Handy–Bessis bounds for a planar rotor in the potential 5 cos φ + 5 cos 2φ − 6 cos 3φ

A planar rotor has H = n² + V in units of its rotational constant, with V = 5 cos φ + 5 cos 2φ − 6 cos 3φ and n = −i d/dφ on functions of period 2π. V has local minima of −11.1 at φ ≈ ±2.03; a local minimum of 4.00 at φ = 0; a local maximum of 6.00 at φ = π; local maxima of 7.79 at φ ≈ ±0.766. Bound the lowest level, E₀.

Bounds, including derived ones, are rounded outwards (lower ones down, upper ones up). Widths come from the printed numbers, and keep two significant digits.

The lowest state has no node, so cₜ = ∫ψ cos tφ dφ are the moments of a positive measure. For a test function h, (H − E)h = R with
  R = −h″ + (5 cos φ + 5 cos 2φ − 6 cos 3φ − E)h.
At E = E₀, ∫Rψ dφ = 0. Taking h = cos tφ gives
  −3cₜ₊₃ + 2.5cₜ₊₂ + 2.5cₜ₊₁ + [t² − E]cₜ + 2.5cₜ₋₁ + 2.5cₜ₋₂ − 3cₜ₋₃ = 0
With c₀ = 1, in terms of E, c₁ and c₂,
  c₃ = (−E + 5c₁ + 5c₂)/6
  c₄ = (30 − 5E + 67c₁ − 12Ec₁ + 19c₂)/36
  c₅ = (330 − 55E + 449c₁ − 60Ec₁ + 533c₂ − 72Ec₂)/216
  c₆ = (1254 − 1073E + 72E² + 8575c₁ − 1020Ec₁ + 7555c₂ − 720Ec₂)/1296
  c₇ = (50730 − 16015E + 720E² + 131153c₁ − 25548Ec₁ + 864E²c₁ + 87533c₂ − 7128Ec₂)/7776

Their Toeplitz matrix must be positive. Where that fails, some h has R > 0, which the integral above forbids at E₀. At E = −7,
  h = 7.6 − 2 cos 2φ + 3 cos 3φ − cos 4φ − cos 5φ
  h″ = 8 cos 2φ − 27 cos 3φ + 16 cos 4φ + 25 cos 5φ
  R = 39.2 + 49.5 cos φ + 24 cos 2φ − 7.6 cos 3φ − 23 cos 4φ − 21 cos 5φ − 14 cos 6φ + 0.5 cos 7φ + 3 cos 8φ
R is positive, with minimum 1.1 at φ ≈ ±2.08. As h > 0 too, the local energy E + R/h exceeds E, and E₀ > −7 (Barta).
At E = −4.6,
  h = 2.3 + 10 cos φ + 7 cos 2φ + cos 3φ + 2 cos 4φ + cos 5φ
  h″ = −10 cos φ − 28 cos 2φ − 9 cos 3φ − 32 cos 4φ − 25 cos 5φ
  R = 50.08 + 85.5 cos φ + 71.2 cos 2φ + 49.8 cos 3φ + 33.7 cos 4φ + 16.1 cos 5φ + 4.5 cos 6φ − 3.5 cos 7φ − 3 cos 8φ
R is positive, with minimum 0.57 at φ ≈ ±1.77. Here h changes sign at φ ≈ ±1.32. Kept only where h < 0, so that hR < 0, the test function is a trial state of energy below E, so E₀ < −4.6.
At E = −5.6,
  h = −2160 + 1950 cos φ + 1900 cos 2φ − 1700 cos 3φ + 200 cos 4φ + 300 cos 5φ − 200 cos 6φ − cos 7φ
  h″ = −1950 cos φ − 7600 cos 2φ + 15300 cos 3φ − 3200 cos 4φ − 7500 cos 5φ + 7200 cos 6φ + 49 cos 7φ
  R = 2629 + 1145 cos φ + 1815 cos 2φ − 385 cos 3φ − 777 cos 4φ − 772.5 cos 5φ − 1972.5 cos 6φ − 404.6 cos 7φ − 1402.5 cos 8φ + 597.5 cos 9φ + 3 cos 10φ
R is positive, with minimum 21 at φ ≈ ±2.29. Here h changes sign at φ ≈ ±0.790, so E₀ < −5.6.
The table has the best bounds found as more moments are used, each with an exactly checked h. Diagonalization guides the search for E. The interval's width is relative to the first excitation energy, E₁ − E₀ ≈ 0.107.

moments up to | largest parity block | E₀ | width | seconds
harmonic 4 | 3 | [−10.876, 6.540] | 160 | 0.02
harmonic 6 | 4 | [−7.799, −2.109] | 53 | 0.02
harmonic 8 | 5 | [−6.667, −5.000] | 16 | 0.03
harmonic 10 | 6 | [−6.151, −5.669] | 4.5 | 0.03
harmonic 12 | 7 | [−5.946, −5.913] | 0.31 | 0.03
harmonic 14 | 8 | [−5.9312, −5.9278] | 0.032 | 0.04
harmonic 16 | 9 | [−5.92974, −5.92917] | 0.0053 | 0.05
harmonic 20 | 11 | [−5.92945760, −5.92945691] | 6.4×10⁻⁶ | 0.08

Let E* be the lowest level for V = 5 cos φ + 2.5 cos 2φ − 6 cos 3φ. With test functions h,
  R = −h″ + (5 cos φ + 2.5 cos 2φ − 6 cos 3φ − E)h
  −3cₜ₊₃ + 1.25cₜ₊₂ + 2.5cₜ₊₁ + [t² − E]cₜ + 2.5cₜ₋₁ + 1.25cₜ₋₂ − 3cₜ₋₃ = 0
  c₃ = (−2E + 10c₁ + 5c₂)/12
  c₄ = (120 − 10E + 158c₁ − 48Ec₁ + c₂)/144
  c₅ = (1320 − 290E + 1702c₁ − 240Ec₁ + 2909c₂ − 576Ec₂)/1728
At E = −5.15,
  h = 615 − 470 cos φ − 280 cos 2φ + 370 cos 3φ − 100 cos 4φ − 30 cos 5φ + 40 cos 6φ − cos 7φ
  h″ = 470 cos φ + 1120 cos 2φ − 3330 cos 3φ + 1600 cos 4φ + 750 cos 5φ − 1440 cos 6φ + 49 cos 7φ
  R = 532.25 + 499.5 cos φ + 100.5 cos 2φ − 149.5 cos 3φ − 152 cos 4φ + 246.75 cos 5φ + 333.5 cos 6φ + 308.35 cos 7φ + 137.5 cos 8φ − 121.25 cos 9φ + 3 cos 10φ
R is positive, with minimum 17 at φ ≈ ±2.07. Also h > 0, so E* > −5.15.
At E = −4.7,
  h = −470 + 570 cos φ + 310 cos 2φ − 340 cos 3φ + 96 cos 4φ + 30 cos 5φ − 40 cos 6φ + cos 7φ
  h″ = −570 cos φ − 1240 cos 2φ + 3060 cos 3φ − 1536 cos 4φ − 750 cos 5φ + 1440 cos 6φ − 49 cos 7φ
  R = 623.5 + 743.5 cos φ + 417 cos 2φ + 47 cos 3φ − 163.3 cos 4φ − 322.75 cos 5φ − 410.5 cos 6φ − 296.8 cos 7φ − 137.5 cos 8φ + 121.25 cos 9φ − 3 cos 10φ
R is positive, with minimum 14 at φ ≈ ±1.79. Here h changes sign at φ ≈ ±0.909, so E* < −4.7.
Moments up to harmonic 20 put E* in [−4.9187161, −4.9187147], and E* − E₀ in [1.01074081, 1.01074290].